Six-state clock model on the kagome lattice, with J₁, J₂, J₃ and J₃′

The infinite kagome lattice consists of the integer points (x, y) with x and y not both even, with metric R² = x² + xy + y². Each site has an angle φ that is a multiple of 60°, and H = Σ 2J cos(φᵢ − φⱼ), counting each pair once, with couplings labelled by symmetry class.

class | R² | example | pairs per site
1 | 1 | (1,0) to (0,1) | 2
2 | 3 | (−1,0) to (0,1) | 2
3 | 4 | (0,1) to (2,1), a site at its midpoint | 2
3′ | 4 | (−1,0) to (1,0), no site at its midpoint | 1

Bound the ground-state energy per site, E₀, for (J₁, J₂, J₃, J₃′) = (4, 1, 1, 1), (3, −1, 1, 1), (−5, −2, 1, 1) and (3, 1, −1, −2).

With spatial averages C = ⟨2cos(φᵢ − φⱼ)⟩, the energy per site is E = 2J₁C₁ + 2J₂C₂ + 2J₃C₃ + J₃′C₃′. An inequality that holds in every state of a small cluster can be averaged over all the cluster's symmetry images. That makes it a linear constraint on these moments in any configuration, periodic or not. Below, a, b, c, … are the values on a cluster's sites, in order, and brackets give the classes of their pairs. Each step adds a constraint that the last optimum violates, and minimizes E again. The steps were picked from a wider search, with the final certificate known.

For (4, 1, 1, 1), E = 8C₁ + 2C₂ + 2C₃ + C₃′. Term by term, E ≥ −26 at the moments (C₁, C₂, C₃, C₃′) = (−2, −2, −2, −2).
On the equilateral triangle a (1,0), b (0,1), c (1,1) [all pairs in class 1], with [ab] for 2cos(a − b), [ab] + [ac] + [bc] ≥ −3 in all 6³ states, so L₁ = 1 + C₁ ≥ 0. It was −1 at the last optimum; now linear programming gives E ≥ −18 at (−1, −2, −2, −2).
On the equilateral triangle a (1,−1), b (−1,0), c (0,1) [all pairs in class 2], [ab] + [ac] + [bc] ≥ −3 in all 6³ states, so L₂ = 1 + C₂ ≥ 0. It was −1; now E ≥ −16 at (−1, −1, −2, −2).
On (1,0), (3,0), (1,2) [ac, bc in class 3; ab in 3′], 2[ab] + [ac] + [bc] ≥ −4 in all 6³ states, so L₃ = 2 + C₃ + C₃′ ≥ 0. It was −2; now E ≥ −14 at (−1, −1, −2, 0).
On (0,1), (1,1), (2,1) [ab, bc in 1; ac in 3], [ab] + 2[ac] + [bc] ≥ −4 in all 6³ states, so L₄ = 2 + C₁ + C₃ ≥ 0. It was −1; now E ≥ −13 at (−1, −1, −1, −1).
On a (1,0), b (0,1), c (1,1), d (2,1), e (1,2), add these lines, whose means follow the arrows:
  3([ac] + [bc] + [cd] + [ce]) + 2([ab] + [de]) → 16C₁
  2([ad] + [be]) → 4C₂
  2([ae] + [bd]) → 4C₃
Over 6⁵ states the least sum is −12, so L₅ = 3 + 4C₁ + C₂ + C₃ ≥ 0. It was −3; now E ≥ −8 at (−1, −1, 2, −2).
The certificate is E + 8 = 2L₅ + (2 + C₃′), in which no term is negative. From above, a search of periodic cells suggests φ = 300° at (2,−7), (1,−1), (5,−1), (−1,0), (−7,1), (0,1), (4,1), (7,1), (5,2), (0,5), (1,6), (1,10); φ = 180° at (1,−7), (0,−1), (1,0), (5,0), (−1,1), (6,1), (10,1), (−7,2), (1,4), (−1,5), (2,5), (1,7); φ = 60° at (0,−7), (1,−2), (−1,−1), (2,−1), (−7,0), (7,0), (−2,1), (1,1), (5,1), (−1,2), (1,5), (0,7); φ = 240° at (1,−3), (2,−3), (−1,−2), (3,−2), (−2,−1), (3,−1), (9,0), (−3,1), (2,1), (−3,2), (1,2), (−2,3), (−1,3), (3,3), (0,9); φ = 120° at (1,−4), (3,−3), (5,−2), (4,−1), (−3,0), (3,1), (8,1), (3,2), (−4,3), (0,3), (4,3), (5,3), (−3,4), (−3,5), (1,9); otherwise φ = 0°, with periods (6,6), (−6,12) (81-site 3√3×3√3 cell). Per cell 2cos(φᵢ − φⱼ) sums to −144 over 162, 144 over 162, −18 over 162 and −135 over 81 pairs, and the moments are (−8/9, 8/9, −1/9, −5/3), so −8 ≤ E₀ ≤ −65/9. The gap, 2·(2/9) + 1/3 = 7/9, comes from L₅ = 2/9 and 2 + C₃′ = 1/3. The search did not close it.
Relative to the ordering energy (a uniformly random configuration’s energy minus this one’s), 65/9, the gap went 260%, 149%, 122%, 94%, 80%, 11%, and dropping one constraint widens it to 80% (L₅). The simpler choice of φ = 300° where x − y ≡ 0 mod 3; φ = 180° for 2; otherwise φ = 60° (9-site √3×√3 cell) has moments (−1, 2, −1, −1), so the certificate's nonzero term is 2 + C₃′ = 1, and it lies 1 above the lower bound.

For (3, −1, 1, 1), E = 6C₁ − 2C₂ + 2C₃ + C₃′. With L₁ to L₅, E ≥ −13 at (−1, 2, −1, −1).
The certificate is E + 13 = 5L₁ + L₃ + L₄ + 2(2 − C₂). Take φ = 300° where x − y ≡ 0 mod 3; φ = 180° for 2; otherwise φ = 60° (9-site √3×√3 cell). Per cell 2cos(φᵢ − φⱼ) sums to −18 over 18, 36 over 18, −18 over 18 and −9 over 9 pairs, which matches the optimum, so E₀ = −13.
Relative to the ordering energy, 13, dropping one constraint reopens the gap to 3.8% (L₁) or 7.7% (L₃). Dropping just L₄ costs nothing. For general couplings the multipliers are 2J₁ − 2J₃ + J₃′ on L₁, J₃′ on L₃, 2J₃ − J₃′ on L₄ and −2J₂ on (2 − C₂). Varying J₂ alone, the proof holds for J₂ ≤ 0.

For (−5, −2, 1, 1), E = −10C₁ − 4C₂ + 2C₃ + C₃′. With L₁ to L₅, E ≥ −32 at (2, 2, −2, 0).
On (1,0), (0,1), (2,1) [ab in 1; ac in 2; bc in 3], −[ab] − 2[ac] + [bc] ≥ −4 in all 6³ states, so L₆ = 4 − C₁ − 2C₂ + C₃ ≥ 0. It was −4; now E ≥ −26 at (2, 2, 2, −2).
On (−1,0), (1,0), (0,1) [bc in 1; ac in 2; ab in 3′], [ab] − 2[ac] − [bc] ≥ −4 in all 6³ states, so L₇ = 4 − C₁ − 2C₂ + C₃′ ≥ 0. It was −4; now E ≥ −25 at (2, 1/2, −1, −1).
On (1,0), (−1,1), (0,1) [ac, bc in 1; ab in 2], 2[ab] − 3[ac] − 3[bc] ≥ −8 in all 6³ states, so L₈ = 4 − 3C₁ + C₂ ≥ 0. It was −3/2; now E ≥ −22 at (2, 2, 2, 2).
The certificate is E + 22 = 2L₆ + L₇ + 2L₈ + (2 − C₁). Take φ = 0° everywhere. Per cell 2cos(φᵢ − φⱼ) sums to 12 over 6, 12 over 6, 12 over 6 and 6 over 3 pairs, which matches the optimum, so E₀ = −22.
Relative to the ordering energy, 22, the gap went 45%, 18%, 14%, 0, and dropping one constraint reopens it to 36% (L₆), 18% (L₇) or 14% (L₈). As C₃′ = 2 + L₇ + 2L₈ − 7(2 − C₁), and C₃′ ≤ 2 always, any configuration within ε of E₀ has 2 − 7ε ≤ C₃′ ≤ 2.

For (3, 1, −1, −2), E = 6C₁ + 2C₂ − 2C₃ − 2C₃′. With L₁ to L₈, E ≥ −16 at (−1, −1, 2, 2).
The certificate is E + 16 = 6L₁ + 2L₂ + 2(2 − C₃) + 2(2 − C₃′). Take φ = 240° at (0,1); φ = 120° at (1,0); otherwise φ = 0°, with periods (2,0), (0,2) (3-site cell). Per cell 2cos(φᵢ − φⱼ) sums to −6 over 6, −6 over 6, 12 over 6 and 6 over 3 pairs, which matches the optimum, so E₀ = −16.
Relative to the ordering energy, 16, dropping one constraint reopens the gap to 3.1% (L₂). Dropping just L₁ costs nothing. For general couplings the multipliers are 2J₁ on L₁, 2J₂ on L₂, −2J₃ on (2 − C₃) and −J₃′ on (2 − C₃′). Varying J₃′ alone, the proof holds for J₃′ ≤ 0.

The searches whose results were kept took 4 s.